Gap between bands −2 and −1 in the continuum model of graphene twisted by 2°, with a sublattice mass

Write wave vectors in the basis of two unit moiré reciprocal vectors, the second 60° anticlockwise of the first, so that G has integer entries and K = (1/3, 1/3). In one valley and in meV, layer 1 has 600 σ·p + 10 σz with p = k + G + K, and layer 2 has 600 σ·p with p = k + G − K. Tunnelling from 2 to 1 is T = Σ (60 + 100 σ·n) exp(iq·r), over q = (−1/3, −1/3), (2/3, −1/3), (−1/3, 2/3), where n is q's direction turned anticlockwise by 90°. Number the bands in order as …, −1, 1, …, continuing from the bare cones. Bound Δ = min E₋₁(k) − max E₋₂(k).

Bounds, including those on ‖W‖ and |k| below, are rounded outwards (lower ones down, upper ones up). Percentages and bounds on Δ come from the printed numbers.

T is 60 times one sum of three phases on its diagonal, and 100 times two others off it, and the three sums' squared sizes add up to 9. So W, which is all of H but the kinetic term, has ‖W‖ ≤ 3√(60² + 100²) + 10 ≤ 360.

H has no lowest level, so a truncated matrix A gives no bound by itself. In the window |E| < 350, and for |k| ≤ 0.578, an omitted wave keeps a margin d = 600(|G ± K| − 0.578) − 360 − 350. If every d is positive, the omitted block of H − E has an inverse between ±1/d, even while W is being switched on. So by the Schur complement, with N states kept, bands −2 and −1 lie between levels N/2 − 1 and N/2 of A − R and the same levels of A + R, where R = Σ W|p⟩⟨p|W/d over the omitted states. A bound counts only if it falls inside the window. Where a coarse search puts the edges:

states | least d | E₋₂ at (1/6, 0), in A | certified | E₋₁ at Γ, in A | certified
24 | 600(√(7/3) − 0.578) − 710 ≈ −140 | −196.32 | no bound | −155.95 | no bound
48 | 600(√(13/3) − 0.578) − 710 ≈ 192 | −195.97 | [−196.16, −195.74] | −155.64 | [−155.83, −155.42]
108 | 600(√(25/3) − 0.578) − 710 ≈ 675 | −195.960 | [−195.960, −195.959] | −155.635 | [−155.635, −155.634]

In A, E₋₂ is too low with 24 or 48 states, and E₋₁ is too low with 24 states. Threefold rotations leave 1/3 of the zone, a polygon with corners Γ = (0, 0), M′ = (1/2, −1/2), M = (0, 1/2), K′ = (2/3, −1/3) and K = (1/3, 1/3).

k | bare cones | E₋₂ | E₋₁
Γ | −346, −346 | [−215.7, −215.6] | [−155.7, −155.6]
M′ | −173, −173 | [−237.9, −237.8] | [−68.9, −68.8]
K | −346, 0 | [−300.2, −300.1] | [−1.3, −1.2]
K′ | −346, 0 | [−300.1, −300.0] | [−7.2, −7.1]

A is affine in k. On a triangle, the top Ritz value of A + R in the centre's states up to band −2 is convex, and so greatest at a corner. Six triangles give E₋₂ ≤ −155.3:

corners | top Ritz value there
Γ, M, (1/6, 1/6) | −168.1, −217.4, −228.0
Γ, (1/3, −1/6), K | −170.2, −155.3, −242.1
Γ, M′, (1/3, −1/6) | −168.1, −217.4, −227.9
(1/6, 1/6), M, K | −225.7, −219.0, −287.1
(1/3, −1/6), M′, K′ | −225.6, −219.0, −287.0
(1/3, −1/6), K′, K | −194.6, −270.4, −176.7

For E₋₁, add to A − R a large multiple of the projector on the centre's states up to band −2. By its rank, the least eigenvalue is still at most the level that bounds E₋₁. That is concave, and so least at a corner. Six triangles give E₋₁ ≥ −188.7:

corners | least eigenvalue there
Γ, M, (1/6, 1/6) | −188.4, −82.9, −91.9
Γ, (1/3, −1/6), K | −188.7, −154.0, −75.0
Γ, M′, (1/3, −1/6) | −188.4, −82.9, −92.0
(1/6, 1/6), M, K | −91.5, −87.4, −17.2
(1/3, −1/6), M′, K′ | −91.6, −87.5, −21.1
(1/3, −1/6), K′, K | −107.2, −49.4, −136.7

Conversely, E₋₂ ≥ −194.433 at (7/32, 0), found by the bisection below, and E₋₁ ≤ −155.634 at Γ, so Δ ≤ 38.799. The slack is the distance to that, as a share of its size. Now bisect the worst cell repeatedly, each half keeping its parent's bound if that is better.

triangles | max E₋₂ ≤ | min E₋₁ ≥ | Δ ≥ | slack | time
6 + 6 | −155.3 | −188.7 | −33.4 | 186% | 0.2 s
24 + 24 | −187.9 | −160.3 | 27.6 | 29% | 1.1 s
100 + 100 | −194.371 | −155.635 | 38.736 | 0.16% | 4.8 s

So 38.736 ≤ Δ ≤ 38.799 meV. Discarding the cells whose bounds rule them out puts the minimum within 0.0012 of Γ, up to symmetry.